The lowest band of a two-dimensional electron in a reversing magnetic field

H = −∂²/∂x² + (−i∂/∂y − A(x))² acts in the continuum plane. The field B = A′ is −2 for x < 0, 2 for 0 < x < 0.5 and 1 for x > 0.5, and A(0) = 0. Enclose E, the bottom of the spectrum.

Bounds are rounded outwards (lower ones down, upper ones up), and the least values of G and the parabolas' minima are rounded down. Gaps come from the printed numbers.

Here A = −2x, 2x and x + 0.5 in turn. For ψ = e^(iky)f(x), the potential for f is (A − k)², with lowest level E(k). The commutator of the two velocities gives H ≥ B ≥ −2. Dropping the field altogether gives 0.

From above, take f = 6 + x − x² on −2 < x < 3, and 0 elsewhere.
x | ∫f² | ∫f′² | ∫Af² | ∫A²f²
−2 to 0 | 496/15 | 62/3 | 584/15 | 7232/105
0 to 0.5 | 1141/60 | 1/6 | 9251/960 | 21701/3360
0.5 to 3 | 625/12 | 125/6 | 11875/128 | 80625/448
The best k is ⟨A⟩ ≈ 1.3569, with energy 0.4000 + 2.4509 − 1.8412, so E ≤ 1.010.

At k = 1.2, for any continuous F, expanding ∫(f′ + Ff)² ≥ 0 bounds E(k) by the least of G = F′ − F² + (A − 1.2)².
x | F | G | least
below −1 | 0.4 + 1.6x | 2.88 + 3.52x + 1.44x² | 0.728
−1 to −0.75 | 0.28 + 1.48x | 2.8416 + 3.9712x + 1.8096x² | 0.680
−0.75 to −0.5 | 0.13 + 1.28x | 2.7031 + 4.4672x + 2.3616x² | 0.681
−0.5 to −0.25 | −0.05 + 0.92x | 2.3575 + 4.892x + 3.1536x² | 0.699
−0.25 to 0 | −0.21 + 0.28x | 1.6759 + 4.9176x + 3.9216x² | 0.691
0 to 0.25 | −0.21 + 0.24x | 1.6359 − 4.6992x + 3.9424x² | 0.707
0.25 to 0.5 | −0.32 + 0.68x | 2.0176 − 4.3648x + 3.5376x² | 0.719
0.5 to 0.75 | −0.34 + 0.72x | 1.0944 − 0.9104x + 0.4816x² | 0.682
0.75 to 1 | −0.37 + 0.76x | 1.1131 − 0.8376x + 0.4224x² | 0.697
1 to 1.25 | −0.37 + 0.76x | 1.1131 − 0.8376x + 0.4224x² | 0.697
1.25 to 1.5 | −0.32 + 0.72x | 1.1076 − 0.9392x + 0.4816x² | 0.686
1.5 to 1.75 | −0.2 + 0.64x | 1.09 − 1.144x + 0.5904x² | 0.702
1.75 to 2 | 0.15 + 0.44x | 0.9075 − 1.532x + 0.8064x² | 0.696
above 2 | −0.97 + x | 0.5491 + 0.54x | 1.629
So E(1.2) ≥ 0.680, against an uncertified estimate of 0.889.

Outside −4 ≤ k ≤ 5, |A − k| ≥ 4 for 0 ≤ x ≤ 0.5. Any zero of A − k then has 2.5 magnetic lengths of uniform field on each side. Cut out with Neumann ends, that oscillator starts above 0.98|B|, and the potential is higher everywhere else, so E(k) ≥ 0.98. In between, E(k) − k² is a minimum of functions linear in k, so it's concave and lies above its chords. Fine step potentials bound E(k) at each node:
k | E(k) ≥ | parabola below E back to the last node (rounded) | its minimum
−4 | 22.786 | – | –
0 | 1.790 | k² − 1.2490k + 1.7900 | 1.790 at 0
1 | 0.911 | k² − 1.8790k + 1.7900 | 0.907 at 0.94
1.2 | 0.888 | k² − 2.3150k + 2.2260 | 0.886 at 1.16
1.31 | 0.891 | k² − 2.4827k + 2.4273 | 0.886 at 1.24
1.5 | 0.911 | k² − 2.7047k + 2.7181 | 0.889 at 1.35
2 | 0.986 | k² − 3.3500k + 3.6860 | 0.880 at 1.68
2.3 | 1.002 | k² − 4.2467k + 5.4793 | 0.970 at 2.12
2.7 | 1.003 | k² − 4.9975k + 7.2063 | 0.962 at 2.50
3.1 | 1.000 | k² − 5.8075k + 9.3933 | 0.961 at 2.90
3.5 | 1.000 | k² − 6.6000k + 11.8500 | 0.960 at 3.30
3.9 | 0.999 | k² − 7.4025k + 14.6588 | 0.959 at 3.70
4.3 | 0.999 | k² − 8.2000k + 17.7690 | 0.959 at 4.10
4.6 | 0.999 | k² − 8.9000k + 20.7790 | 0.976 at 4.45
5 | 0.999 | k² − 9.6000k + 23.9990 | 0.959 at 4.80
The weakest stretch, 1.5 to 2, gives E ≥ 0.880.

Finite elements at k = 1.227 give E ≤ 0.88873. Adding nodes where the bound is weakest, with each E(k) bounded to five places:
nodes | weakest k | lower | gap/max abs(B) | seconds
2 | 1.71 | −10 | 5.4 | 0.9
4 | 0.82 | −0.5 | 0.69 | 1
7 | 1.46 | 0.69 | 0.099 | 2
11 | 1.25 | 0.849 | 0.020 | 3
16 | 1.24 | 0.8868 | 9.7e-4 | 4
20 | 1.23 | 0.88854 | 9.5e-5 | 5
With 20 nodes, the parabolas stay above the unrounded upper bound outside [1.2, 1.26], so any minimizing k lies there.

At k = 1.227, ⟨x⟩ ≈ 0.45, ⟨(A − k)²⟩ ≈ 0.494 and E″ ≈ 0.78, and the regions hold 0.2981, 0.2102 and 0.4917 of the state (uncertified). The band dips at least 0.111 below the bulk Landau level 1.